A wire network of five cells at flux 3/8 per square

1 2 3 · ·
1 4 4 5 5

Equal digits mark the unit squares of one cell, and thin wires follow the cells' outlines. With f = 3/8 flux quanta per square, bound the lowest eigenvalue λ of (−i d/ds − a)², where a is the vector potential along a wire and junctions are Kirchhoff. In a superconductor, λ sets the Little–Parks shift of Tc.

Bounds are rounded outwards (lower ones down, upper ones up). Percentages come from the printed bounds.

From the picture's lower left corner, the junctions are at A(1, 2), B(2, 2), C(1, 1), D(2, 1), E(3, 1), F(1, 0), G(3, 0). A ring of length P whose flux is δ from an integer costs at least (2πδ/P)². Share out each wire's kinetic energy among rings:

cells enclosed | wires | P | flux | level | share | share×level ≥
1 | AC AF CF | 6 | 3/4 | π²/144 | 5/12 | 0.0285
2 | AB AC BD CD | 4 | 3/8 | 9π²/256 | 1/6 | 0.0578
3 | BD BE DE | 4 | 3/8 | 9π²/256 | 1/6 | 0.0578
5 | EG EG′ | 6 | 3/4 | π²/144 | 7/12 | 0.0399
1, 4 | AC AF CD DE EG FG | 10 | 3/2 | π²/100 | 1/4 | 0.0246
4, 5 | CD CF DE EG′ FG | 10 | 3/2 | π²/100 | 1/3 | 0.0328
1, 2, 3 | AB AF BE CD CF DE | 10 | 3/2 | π²/100 | 1/6 | 0.0164
2, 3, 4 | AB AC BE CF EG FG | 8 | 3/2 | π²/64 | 1/12 | 0.0128
1, 2, 3, 4 | AB AF BE EG FG | 10 | 9/4 | π²/400 | 1/12 | 0.0020
1, 2, 4, 5 | AB AF BD DE EG′ FG | 14 | 21/8 | 9π²/3136 | 1/12 | 0.0023

No wire's shares may exceed 1 in all, and each wire collects share×level from every ring through it. The phase θ is for later.

wire | cells beside it | ℓ | θ = 2πf∫x dy | share used | cost per probability
AB | 2 | 1 | 0 | 7/12 | 0.0578 + 0.0164 + 0.0128 + 0.0020 + 0.0023 = 0.0913
AC | 1, 2 | 1 | −3π/4 | 11/12 | 0.0285 + 0.0578 + 0.0246 + 0.0128 = 0.1237
AF | 1 | 4 | 0 | 1 | 0.0285 + 0.0246 + 0.0164 + 0.0020 + 0.0023 = 0.0738
BD | 2, 3 | 1 | −3π/2 | 5/12 | 0.0578 + 0.0578 + 0.0023 = 0.1179
BE | 3 | 2 | −9π/4 | 1/2 | 0.0578 + 0.0164 + 0.0128 + 0.0020 = 0.0890
CD | 2, 4 | 1 | 0 | 11/12 | 0.0578 + 0.0246 + 0.0328 + 0.0164 = 0.1316
CF | 1, 4 | 1 | −3π/4 | 1 | 0.0285 + 0.0328 + 0.0164 + 0.0128 = 0.0905
DE | 3, 4 | 1 | 0 | 1 | 0.0578 + 0.0246 + 0.0328 + 0.0164 + 0.0023 = 0.1339
EG | 4, 5 | 1 | −9π/4 | 1 | 0.0399 + 0.0246 + 0.0128 + 0.0020 = 0.0793
EG′ | 5 | 5 | −15π/4 | 1 | 0.0399 + 0.0328 + 0.0023 = 0.0750
FG | 4 | 2 | 0 | 5/6 | 0.0246 + 0.0328 + 0.0128 + 0.0020 + 0.0023 = 0.0745

The cheapest wire bounds the whole, so λ ≥ 0.0738, set by AF. From above, London's trial state has constant modulus. If its phase winds (1, 0, 0, 1, 1) times around the cells, its loop currents 2πj obey Kirchhoff's equations, with lengths as resistances and winding − flux as the source:

6j₁ − j₂ − j₄ = 1 − 3/4
−j₁ + 4j₂ − j₃ − j₄ = −3/8
−j₂ + 4j₃ − j₄ = −3/8
−j₁ − j₂ − j₃ + 6j₄ − j₅ = 1 − 3/4
−j₄ + 6j₅ = 1 − 3/4

Thus j ≈ (0.025190, −0.113428, −0.118466, 0.014565, 0.044094), and Σj×(right side) ≈ 0.10792. Times 4π², over the total length 20, this gives λ ≤ 0.2131. The windings (1, 0, 1, 1, 1) give the next-lowest value, 0.3228.

Solving on each wire gives an exact count. The levels below k² number Σ⌊kℓ/π⌋ plus the negative pivots of the Hermitian matrix with diagonal Σ cot kℓ and off-diagonals −Σexp(iθ)/sin kℓ.

Here every kℓ is below π, so only the pivots count.

k | pivots, A to G | count
0.3835 | 4.99, 4.56, 5.56, 5.03, 4.29, 1.55, 0.0012 | 0
0.3836 | 4.99, 4.56, 5.55, 5.03, 4.29, 1.55, −0.0014 | 1

The count gives 0.147072 ≤ λ ≤ 0.147149. The rings reach 50% of that upper bound, and London's exceeds it by 45%.

The three methods at this and other fields:

flux f | rings' bound, best shares | λ | London's bound | windings
1/16 | 0.0241 | 0.0370 to 0.0371 | 0.0376 | (0, 0, 0, 0, 0)
1/8 | 0.0632 | 0.132 to 0.133 | 0.151 | (0, 0, 0, 0, 0)
3/16 | 0.0901 | 0.180 to 0.181 | 0.205 | (0, 0, 0, 1, 0)
1/4 | 0.128 | 0.239 to 0.240 | 0.274 | (1, 0, 0, 1, 0)
3/8 | 0.0777 | 0.147072 to 0.147149 | 0.214 | (1, 0, 0, 1, 1)
1/2 | 0.0379 | 0.0829 to 0.0830 | 0.202 | (1, 0, 1, 1, 1)